Anderson's cluster bound for the transverse-field Ising model on the infinite triangular lattice

Each site is bonded to its six nearest neighbours. With Pauli matrices, H = Σ J ZᵢZⱼ − Σ h Xᵢ. Enclose the ground-state energy per site, e₀, for
  (a) J = −1; h = 3
  (b) J = −1; h = 4

Bounds are rounded outwards (lower ones down, upper ones up). Percentages come from the rounded numbers as printed.

(a) The lattice contains a star with six arms, with bonds 1–2, 1–3, 1–4, 1–5, 1–6, 1–7. Let K be the same model on this cluster, with J = −2; h = 6 on site 1 and 1 elsewhere. Its couplings total ΣJ = −12, Σh = 12, which is what H has for 4 sites, counting half of each bond at a site. The lattice's symmetries reach every site and every bond, so all copies of K add up to a multiple of H. Hence e₀ is at least K's lowest level divided by that number of sites.

No off-diagonal element is positive, so by Perron–Frobenius some ground state is nonnegative and has every symmetry. Up to the site permutations (2 3 4 5 6 7) and (2 3), and flipping all spins, the amplitudes (with their weights) are ψ₁ on ↑↑↑↑↑↑↑ (2), ψ₂ on ↓↑↑↑↑↑↑ (2), ψ₃ on ↑↓↑↑↑↑↑ (12), ψ₄ on ↓↓↑↑↑↑↑ (12), ψ₅ on ↑↓↓↑↑↑↑ (30), ψ₆ on ↓↓↓↑↑↑↑ (30), ψ₇ on ↑↓↓↓↑↑↑ (40). The weight w counts the configurations that share an amplitude. K is symmetric for the squared norm Σ wψ², and ⟨K⟩ = Σ wψ(Kψ)/Σ wψ². On the amplitudes, K acts as
  (Kψ)₁ = −12ψ₁ − 6ψ₂ − 6ψ₃
  (Kψ)₂ = −6ψ₁ + 12ψ₂ − 6ψ₄
  (Kψ)₃ = −ψ₁ − 8ψ₃ − 6ψ₄ − 5ψ₅
  (Kψ)₄ = −ψ₂ − 6ψ₃ + 8ψ₄ − 5ψ₆
  (Kψ)₅ = −2ψ₃ − 4ψ₅ − 6ψ₆ − 4ψ₇
  (Kψ)₆ = −2ψ₄ − 6ψ₅ + 4ψ₆ − 4ψ₇
  (Kψ)₇ = −3ψ₅ − 3ψ₆ − 6ψ₇
For any positive ψ, the lowest level is a weighted average of the entry-by-entry ratios Kψ/ψ, as the overlap of ψ with that nonnegative ground state shows. So the least ratio is a lower bound (Barta). ψ = (82, 20, 25, 9, 9, 5, 5) gives Kψ = (−1254, −306, −381, −123, −136, −72, −72), so e₀ ≥ (−153/10)/4 = −3.825.

For an upper bound, give every site the unnormalized amplitudes (7, 2) on ↑, ↓, with ⟨Z⟩ = 45/53 and ⟨X⟩ = 28/53. With 3 bonds per site, e₀ ≤ −3·(45/53)·(45/53) − 3·(28/53) ≤ −3.7475.

Hence −3.825 ≤ e₀ ≤ −3.7475, a gap of 2.1% of the trial energy's depth below the spectrum's mean (at 0).

(b) The lattice contains two triangles that share a side, with bonds 1–2, 1–3, 2–3, 2–4, 3–4. Let K be the same model on this cluster, with J = −3; h = 4 on sites 1, 4 and 6 elsewhere. Its couplings total ΣJ = −15, Σh = 20, which is what H has for 5 sites.

Up to the site permutations (1 4) and (2 3), and flipping all spins, the amplitudes (with their weights) are ψ₁ on ↑↑↑↑ (2), ψ₂ on ↓↑↑↑ (4), ψ₃ on ↑↓↑↑ (4), ψ₄ on ↓↓↑↑ (4), ψ₅ on ↓↑↑↓ (2). Now
  (Kψ)₁ = −15ψ₁ − 8ψ₂ − 12ψ₃
  (Kψ)₂ = −4ψ₁ − 3ψ₂ − 12ψ₄ − 4ψ₅
  (Kψ)₃ = −6ψ₁ + 3ψ₃ − 8ψ₄ − 6ψ₅
  (Kψ)₄ = −12ψ₂ − 8ψ₃ + 3ψ₄
  (Kψ)₅ = −8ψ₂ − 12ψ₃ + 9ψ₅
ψ = (93, 41, 36, 30, 24) gives Kψ = (−2155, −951, −834, −690, −544), so e₀ ≥ (−951/41)/5 = −951/205 ≥ −4.6391.

For an upper bound, give every site the unnormalized amplitudes (8, 3) on ↑, ↓, with ⟨Z⟩ = 55/73 and ⟨X⟩ = 48/73. With 3 bonds per site, e₀ ≤ −3·(55/73)·(55/73) − 4·(48/73) ≤ −4.3330.

Hence −4.6391 ≤ e₀ ≤ −4.3330, a gap of 7.1% of the trial energy's depth below the spectrum's mean (at 0).